Rotating before bounding: five Pauli strings on four qubits

Each site has a spin ½ with Pauli matrices X, Y, Z, and a string is a product of these. Enclose the lowest eigenvalue E₀ of
  (a) H = −Y₂ − Z₄ + X₁Z₃ − Z₃Z₄ − Z₁X₂Z₃
  (b) H = Y₂ + Z₄ + X₁Z₃ − Z₃Z₄ − 3Z₁X₂Z₃
  (c) H = −2Y₂ − 2Z₄ + 2X₁Z₃ + Z₃Z₄ − 2Z₁X₂Z₃

Bounds, including intermediate ones, are rounded outwards (lower ones down, upper ones up). Percentages come from the rounded numbers as printed.

(a) A sum Σ aP of mutually anticommuting strings squares to Σ a², so it is at least −√(Σ a²). Splitting the terms into such groups,
  X₁Z₃ − Z₁X₂Z₃ ≥ −√(1 + 1) = −√2
  −Y₂ − Z₄ − Z₃Z₄ ≥ −3 (term by term)
and E₀ ≥ −3 − √2 ≥ −4.4143.

A unitary U = exp(iθG/2) keeps the spectrum but changes this bound, so G and θ can be chosen to improve it. A string P that anticommutes with G becomes U†PU = cP + i·sPG, where c = cos θ and s = sin θ. G = Y₁X₂ with c = 0.6, s = −0.8 sends
  −Y₂ → −0.6Y₂ + 0.8Y₁Z₂, X₁Z₃ → 0.6X₁Z₃ + 0.8Z₁X₂Z₃, −Z₁X₂Z₃ → −0.6Z₁X₂Z₃ + 0.8X₁Z₃
and gives H′ = −0.6Y₂ + 0.8Y₁Z₂ − Z₄ + 1.4X₁Z₃ + 0.2Z₁X₂Z₃ − Z₃Z₄.

Grouping again,
  0.8Y₁Z₂ + 1.4X₁Z₃ ≥ −1.613
  −0.6Y₂ + 0.2Z₁X₂Z₃ ≥ −0.633
  −Z₄ ≥ −1
  −Z₃Z₄ ≥ −1
so E₀ ≥ −4.246.

For an upper bound, use the original H and take these blocks side by side (unnormalized, with Z = 1 on ↑):
  7|↑↑⟩ + (3 + 6i)|↑↓⟩ + (−6 + 3i)|↓↑⟩ − 7i|↓↓⟩ on sites 1 and 2, with ⟨X₁⟩ = −42/47, ⟨Y₂⟩ = 42/47, ⟨Z₁X₂⟩ = 21/47
  |↑↑⟩ on sites 3 and 4, with ⟨Z₃⟩ = ⟨Z₄⟩ = ⟨Z₃Z₄⟩ = 1
A term's mean is the product of its parts' means in the blocks. This gives ⟨H⟩ = −42/47 − 1 − 42/47 − 1 − 21/47 = −199/47 ≤ −4.2340.

Hence −4.246 ≤ E₀ ≤ −4.2340, a gap of 0.28% of the trial energy's depth below the spectrum's mean (at 0). Numerically (uncertified) E₀ ≈ −4.2361, so the lower bound has 83% of the slack.

(b) Grouping the terms,
  X₁Z₃ − 3Z₁X₂Z₃ ≥ −√(1 + 9) = −√10
  Y₂ + Z₄ − Z₃Z₄ ≥ −3 (term by term)
and E₀ ≥ −3 − √10 ≥ −6.1623.

G = Y₁X₂ with c = 0.96, s = 0.28 sends
  Y₂ → 0.96Y₂ + 0.28Y₁Z₂, X₁Z₃ → 0.96X₁Z₃ − 0.28Z₁X₂Z₃, −3Z₁X₂Z₃ → −2.88Z₁X₂Z₃ − 0.84X₁Z₃
and gives H′ = 0.96Y₂ + 0.28Y₁Z₂ + Z₄ + 0.12X₁Z₃ − 3.16Z₁X₂Z₃ − Z₃Z₄.

Grouping again,
  0.28Y₁Z₂ + 0.12X₁Z₃ ≥ −0.305
  0.96Y₂ − 3.16Z₁X₂Z₃ ≥ −3.303
  Z₄ ≥ −1
  −Z₃Z₄ ≥ −1
so E₀ ≥ −5.608.

For an upper bound, use the original H and take these blocks side by side:
  5|↑↑⟩ + (−4 − 3i)|↑↓⟩ + (3 − 4i)|↓↑⟩ − 5i|↓↓⟩ on sites 1 and 2, with ⟨X₁⟩ = 3/5, ⟨Y₂⟩ = −3/5, ⟨Z₁X₂⟩ = −4/5
  |↓↓⟩ on sites 3 and 4, with ⟨Z₃⟩ = ⟨Z₄⟩ = −1, ⟨Z₃Z₄⟩ = 1
This gives ⟨H⟩ = −3/5 − 1 + (3/5)·(−1) − 1 − 3·(−4/5)·(−1) = −28/5 = −5.6.

Hence −5.608 ≤ E₀ ≤ −5.6, a gap of 0.14% of the trial energy's depth below the spectrum's mean (at 0). Numerically E₀ ≈ −5.60555, so the upper bound has 69% of the slack.

(c) Grouping the terms,
  2X₁Z₃ − 2Z₁X₂Z₃ ≥ −√(4 + 4) = −2√2
  −2Y₂ − 2Z₄ + Z₃Z₄ ≥ −5 (term by term)
and E₀ ≥ −5 − 2√2 ≥ −7.8285.

G = Y₁X₂ with c = 0.6, s = −0.8 sends
  −2Y₂ → −1.2Y₂ + 1.6Y₁Z₂, 2X₁Z₃ → 1.2X₁Z₃ + 1.6Z₁X₂Z₃, −2Z₁X₂Z₃ → −1.2Z₁X₂Z₃ + 1.6X₁Z₃
and gives H′ = −1.2Y₂ + 1.6Y₁Z₂ − 2Z₄ + 2.8X₁Z₃ + 0.4Z₁X₂Z₃ + Z₃Z₄.

Grouping again,
  1.6Y₁Z₂ + 2.8X₁Z₃ ≥ −3.225
  −1.2Y₂ + 0.4Z₁X₂Z₃ ≥ −1.265
  −2Z₄ ≥ −2
  Z₃Z₄ ≥ −1
so E₀ ≥ −7.49.

For an upper bound, use the original H and take these blocks side by side:
  7|↑↑⟩ + (−3 + 6i)|↑↓⟩ + (6 + 3i)|↓↑⟩ + 7i|↓↓⟩ on sites 1 and 2, with ⟨X₁⟩ = ⟨Y₂⟩ = 42/47, ⟨Z₁X₂⟩ = −21/47
  |↓↑⟩ on sites 3 and 4, with ⟨Z₃⟩ = ⟨Z₃Z₄⟩ = −1, ⟨Z₄⟩ = 1
This gives ⟨H⟩ = −2·(42/47) − 2 + 2·(42/47)·(−1) − 1 − 2·(−21/47)·(−1) = −351/47 ≤ −7.4680.

Hence −7.49 ≤ E₀ ≤ −7.4680, a gap of 0.29% of the trial energy's depth below the spectrum's mean (at 0). Numerically E₀ ≈ −7.4721, so the lower bound has 81% of the slack.